Choosing moments to bound the energy of a C₁₄H₁₄ non-Kekulé diradical with one hexagon in the Hubbard model

The molecule is C₁₄H₁₄, with the SMILES [CH2]C(=C)C=C1C=CC(=C)C(C=C)=C1[CH2]. Its 14 carbons, numbered in that order, have one π orbital each, and the 14 bonds are 1–2–3, 4–5–6–7–8–9, 10–11–12, 13–14, 2–4, 5–13, 8–10 and 10–13. The Hamiltonian is H = −t Σ hᵢⱼ + U Σ nᵢ↑nᵢ↓, where hᵢⱼ = Σσ (c†ᵢσ cⱼσ + h.c.) hops along a bond. Here t = 1 and U = 3, so energies are in units of t.

E₀ is the lowest energy of this finite lattice model with 14 π electrons. Which of 10 families of constraints raise a lower bound on it most?

Bounds are rounded outwards (lower ones down, upper ones up). Unless stated otherwise, gaps and percentages come from the printed numbers.

The Hückel levels are ±2.363, ±1.868, ±1.414 (twice), ±0.894, ±0.358 and 0 (twice), so 14 free electrons leave an open shell, with two in the two orbitals at 0, at a total of −16.62. With the interaction, the best determinant found, which breaks spin symmetry with |n↑ − n↓| up to 0.83, gives E₀ ≤ −8.080, and a matrix-product state of bond dimension 200 gives E₀ ≤ −9.215. Their difference, 1.135, serves as the correlation energy.

A ground state makes the matrix ⟨A†B⟩ positive semidefinite for A, B in any list of operators, and has ⟨A†(Σnᵢ − 14)⟩ = 0, so the least ⟨H⟩ under these conditions is a lower bound. The first list has 1, cᵢσ, nᵢ, nᵢ↑nᵢ↓, cᵢ↑cᵢ↓, the spins Sᵢ and their adjoints. Averaging over spin rotations, particle–hole conjugation and the symmetry (1↔3) leaves 371 unknown moments, and the bound is −16.624, which up to rounding is no better than dropping the interaction. No state has the optimal moments found. They make atom 2 empty, single and double with probabilities p₀ = 0.000, p₁ = 1.000 and p₂ = 0.000, for which Cauchy–Schwarz limits √(⟨h₁₂⟩² + ⟨h₂₃⟩² + ⟨h₂₄⟩²) to √(8p₁)(√p₀ + √p₂) = 0.00, yet they have √(1.270² + 1.270² + 0.863²) = 1.99.

At atom 2 the equations of motion are
  [c₂↑, H] = −c₁↑ − c₃↑ − c₄↑ + 3n₂↓c₂↑,
  [n₂↓c₂↑, H] = 3n₂↓c₂↑ − (n₂↓c₁↑ − S⁻₂c₁↓ + c†₁↓c₂↑c₂↓) − (n₂↓c₃↑ − S⁻₂c₃↓ + c†₃↓c₂↑c₂↓) − (n₂↓c₄↑ − S⁻₂c₄↓ + c†₄↓c₂↑c₂↓).
They suggest some of these 10 candidates, each taken together with adjoints, spin-rotated images and i ↔ j:
- Hubbard operators: nᵢ↓cᵢ↑ on the 14 atoms
- hops: Σσ c†ᵢσ cⱼσ on the 14 bonds
- singlet pairs: cᵢ↑cⱼ↓ − cᵢ↓cⱼ↑ on the 14 bonds
- spin-dressed electrons: Sᶻᵢcⱼ↑ + S⁻ᵢcⱼ↓ on the 14 bonds
- pair-dressed holes: c†ⱼ↓cᵢ↑cᵢ↓ on the 14 bonds
- assisted hops: Σσ (nᵢ,−σ − ½)c†ᵢσ cⱼσ on the 14 bonds
- spin-dressed Hubbard operators: Sᶻᵢ(nⱼ↓ − ½)cⱼ↑ + S⁻ᵢ(nⱼ↑ − ½)cⱼ↓ on the 14 bonds
- distant charge dressings: nᵢcₖ↑ on the 19 pairs i, k two bonds apart
- distant pairs: cᵢσ cₖσ′ on the 19 pairs i, k two bonds apart
- three-site density matrices: ρ ⪰ 0 on the 19 connected triples

Each round tries every candidate left. The table gives the share of the remaining gap that it closes, and the best is kept. A row ends when its family is kept, and too large means over 3500 moments. Nothing tried in round 6 reaches 2%, so we stop there. Figures for sets whose bounds aren't printed use unrounded values.

candidate | round 1 | round 2 | round 3 | round 4 | round 5 | round 6
Hubbard operators | 84%
hops | 45% | 0% | 0% | 3% | <0.1% | 0%
singlet pairs | 46% | 0% | 0% | 4% | <0.1% | <0.1%
spin-dressed electrons | 0% | 56%
pair-dressed holes | 49% | 8% | 3% | 15% | 7%
assisted hops | 43% | 0% | 0% | 0.2% | <0.1% | too large
spin-dressed Hubbard operators | 0% | 23% | 18% | 25%
distant charge dressings | 0% | 7% | 3% | 4% | 5% | too large
distant pairs | 0% | 0% | 16% | 0% | 0% | 0%
three-site density matrices | 68% | 21% | 33%

round | added | moments | largest block | seconds for the kept set | E₀ ≥ | gap/correlation energy
1 | Hubbard operators | 486 | 26 | 0.1 | −10.384 | 103%
2 | spin-dressed electrons | 914 | 52 | 0.5 | −9.732 | 46%
3 | three-site density matrices | 1426 | 52 | 2.5 | −9.560 | 30%
4 | spin-dressed Hubbard operators | 2010 | 78 | 5.4 | −9.475 | 23%
5 | pair-dressed holes | 2838 | 104 | 13 | −9.456 | 21%

The spin-dressed electrons work together with the Hubbard operators: they raise the bound by under 0.001 in round 1, but by 0.652 in round 2. Once the Hubbard operators are in, the gain from three-site density matrices falls from 5.029 to 0.250. Leaving one family out of the final set multiplies its gap by 2.9 (Hubbard operators), 2.3 (spin-dressed electrons), 1.71 (three-site density matrices), 1.21 (spin-dressed Hubbard operators) and 1.08 (pair-dressed holes).

Here are some uncertified moments of the optima found, beside the symmetry-averaged trial state's. Spin correlations are left out where the energy needn't fix them yet.

moment | round 1 | round 2 | round 5 | trial state
⟨n₁↑n₁↓⟩ | 0.055 | 0.067 | 0.073 | 0.075
⟨n₂↑n₂↓⟩ | 0.146 | 0.145 | 0.153 | 0.153
⟨n₄↑n₄↓⟩ | 0.092 | 0.111 | 0.122 | 0.125
⟨n₅↑n₅↓⟩ | 0.131 | 0.143 | 0.153 | 0.155
⟨n₆↑n₆↓⟩ | 0.112 | 0.124 | 0.134 | 0.135
⟨h₁₂⟩ | 1.104 | 1.058 | 1.049 | 1.069
⟨h₂₄⟩ | 0.903 | 0.880 | 0.882 | 0.814
⟨h₄₅⟩ | 1.072 | 1.137 | 1.156 | 1.181
⟨h₅₆⟩ | 0.981 | 0.922 | 0.923 | 0.866
⟨h₅,₁₃⟩ | 0.828 | 0.797 | 0.803 | 0.774
⟨S₁·S₂⟩ | – | −0.324 | −0.283 | −0.293
⟨S₂·S₄⟩ | – | −0.240 | −0.190 | −0.155
⟨S₄·S₅⟩ | – | −0.343 | −0.314 | −0.316
⟨S₅·S₆⟩ | – | −0.235 | −0.195 | −0.163

The mean occupations per one-electron orbital, each rounded on its own, are:

level | round 1 | round 2 | round 5 | trial state
−2.363 | 1.953 | 1.921 | 1.929 | 1.919
−1.868 | 1.928 | 1.897 | 1.902 | 1.891
−1.414 | 1.883 | 1.869 | 1.868 | 1.859
−0.894 | 1.766 | 1.789 | 1.781 | 1.781
−0.358 | 1.431 | 1.578 | 1.574 | 1.579
0.000 | 1.000 | 1.000 | 1.000 | 1.000
0.358 | 0.569 | 0.422 | 0.426 | 0.421
0.894 | 0.234 | 0.211 | 0.219 | 0.219
1.414 | 0.117 | 0.131 | 0.132 | 0.141
1.868 | 0.072 | 0.103 | 0.098 | 0.109
2.363 | 0.047 | 0.079 | 0.071 | 0.080

With the multipliers checked in interval arithmetic, the families kept give −9.456 ≤ E₀ ≤ −9.215. For other values of U, here is the bracket with the first list and Hubbard operators, and the share of it that one more family closes.

U | 1 | 2 | 4 | 8 | 16
E₀ ≤ | −13.228 | −11.148 | −7.706 | −4.421 | −2.304
E₀ ≥ | −13.997 | −11.977 | −9.105 | −5.908 | −3.321
hops | 0% | 0% | 0% | 0% | 0%
singlet pairs | 0% | 0% | 0% | 0% | 0%
spin-dressed electrons | 28% | 56% | 55% | 56% | 58%
pair-dressed holes | 5% | 9% | 7% | 5% | 2%
assisted hops | 0% | 0% | 0% | 0% | 0%
spin-dressed Hubbard operators | 8% | 20% | 27% | 48% | 60%
distant charge dressings | 9% | 10% | 5% | 1% | 0.3%
distant pairs | 0% | 0% | 0% | 0% | 0%
three-site density matrices | 10% | 20% | 23% | 30% | 35%